Stability against breakup of p μ⁺ μ⁻ μ⁻

Four point charges move in continuous three-dimensional space, with H = Σ pᵢ²/2mᵢ + Σᵢ<ⱼ qᵢqⱼ/rᵢⱼ and ħ = 1. Particles 1 to 4 are p, μ⁺, μ⁻, μ⁻, with charges +1, +1, −1, −1 and masses 8.88, 1, 1, 1 in muon masses, so that energies are in muonic hartree. Only Coulomb forces act, and nothing decays. E is the bottom of the spectrum, at zero total momentum, with identical particles symmetric in space. Labels such as 13 name groups of particles. Is there a bound state, and by how much?

All bounds are rounded outwards (lower ones down, upper ones up), with T and the required −V rounded up. Percentages come from the printed numbers and, except the first trial function's, are rounded down.

By the HVZ theorem the continuum starts at the lowest breakup into two fragments. A trial energy proves binding only against lower bounds on those. A fragment with no attraction counts as 0, and a pair with attraction −g/r and ν = 1/mᵢ + 1/mⱼ has −g²/(2ν). Triples are bounded below by a verified local energy (Barta) or by their pairs. Upper bounds come from Gaussians or from their own breakups. Rounded outwards:
13 (p μ⁻), 14: g = 1, ν = 1/8.88 + 1, energy [−0.44940, −0.44939]
23 (μ⁺ μ⁻), 24: g = 1, ν = 2, energy −0.25
123 (p μ⁺ μ⁻), 124: [−0.45015, −0.44939], not shown to be below its pair 13
134 (p μ⁻ μ⁻): [−0.47442, −0.47186], at least 4.9% below its pair 13
234 (μ⁺ μ⁻ μ⁻): [−0.26380, −0.26200], at least 4.8% below its pair 23

The breakups, up to symmetry, are:
fragments | their charges | energy
13 + 24 | 0, 0 | [−0.69940, −0.69939]
134 + 2 | −1, +1 | [−0.47442, −0.47186]
123 + 4 | +1, −1 | [−0.45015, −0.44939]
234 + 1 | −1, +1 | [−0.26380, −0.26200]
12 + 34 | +2, −2 | 0
The lowest is 13 + 24.

A first trial function is exp(−Σ aᵢⱼrᵢⱼ²), with a₁₃ = a₁₄ = 0.10, a₂₃ = a₂₄ = 0.029 and the rest zero. Its kinetic energy is (3/2)Σaν ≈ (3/2)(2 × 0.10 × 1.113 + 2 × 0.029 × 2) ≈ 0.508. Each ⟨1/r⟩ is √(8/(πΩ)), where Ω is the pair's resistance in a network of conductances aᵢⱼ: Ω₁₂ = 22.24, Ω₁₃ = Ω₁₄ = 8.876, Ω₂₃ = Ω₂₄ = 21.12, Ω₃₄ = 15.50. The potential energy is 0.3384 − 2 × 0.5356 − 2 × 0.3472 + 0.4053 ≈ −1.022. The total, about −0.514, is 27% short of −0.69940.

Sums of such Gaussians, symmetrized and with every aᵢⱼ locally optimized as a random search adds terms, under a growing cap on their widths, give in ball arithmetic the upper bounds U. Margins are relative, and rounded down.
Gaussians | U | margin below −0.69940 | seconds
1 | −0.601 | −14.1% | 0.02
3 | −0.687 | −1.78% | 0.08
8 | −0.717 | 2.51% | 0.3
20 | −0.72783 | 4.06% | 1.0
60 | −0.72996 | 4.36% | 3.2
200 | −0.73014 | 4.39% | 11

U first passes −0.69940 with eight Gaussians. The system is bound, by at least 0.0307. A separate splitting of H into triples gives E ≥ −0.8347, so the binding energy is at most 0.136.

In the last trial state (⟨1/r⟩ is rounded so as to raise the energy, and ⟨r⟩ is uncertified):
pairs | qᵢqⱼ | ⟨1/r⟩ | ⟨r⟩ | ⟨r⟩ of the pair alone
12 | +1 | 0.31874 | 4.03 | –
13, 14 | −1 | 0.64878 | 2.63 | 1.67
23, 24 | −1 | 0.40648 | 3.66 | 3.00
34 | +1 | 0.33152 | 4.01 | –
Its potential energy is thus V ≤ −1.4602, and its kinetic energy is found to be T ≤ 0.46000/m₁ + 0.13400/m₂ + 0.27218/m₃ + 0.27218/m₄. For other masses the same state, best dilated, gives E ≤ −V²/(4T). That proves binding if it's below each breakup whose fragments don't have opposite charges, since a 1/r tail binds any that do. For example:
change | T | E ≤ | those breakups ≥ | verdict
m₁ × 0.8 | 0.74312 | −0.7173 | −0.6884 (13 + 24) | bound
m₁ × 1.25 | 0.71981 | −0.7405 | −0.7087 (13 + 24) | bound
m₂ × 0.8 | 0.76367 | −0.6980 | −0.6717 (13 + 24) | bound
m₂ × 1.25 | 0.70337 | −0.7578 | −0.7272 (13 + 24) | bound
m₃ × 0.8 | 0.79821 | −0.6678 | −0.6717 (14 + 23) | undecided
m₃ × 1.25 | 0.67573 | −0.7888 | −0.7979 (13 + 24) | undecided
m₃ and m₄ × 0.8 | 0.86626 | −0.6153 | −0.5892 (13 + 24) | bound
m₃ and m₄ × 1.25 | 0.62129 | −0.8579 | −0.8257 (13 + 24) | bound
At the original masses it's enough that −V ≥ 1.4293 > √(4 × 0.73017 × 0.69940). The repulsions add up to at most 0.6503 and can only raise thresholds, so they could all be 4.7% stronger.

Suppose that only one level of the trial state's symmetry lay below ρ = −0.69940, which isn't proved. With the state's variance of 0.0111 and ρ − U ≥ 0.0307, Temple's inequality would give E ≥ −0.7301470 − 0.0111/0.0307 ≥ −1.092, no better than −0.8347. A further calculation, which weights the residual by the inverse kinetic energy (Lehmann and Goerisch), would give −0.730541. Without the hypothesis, this shows only that some level lies between that value and ρ.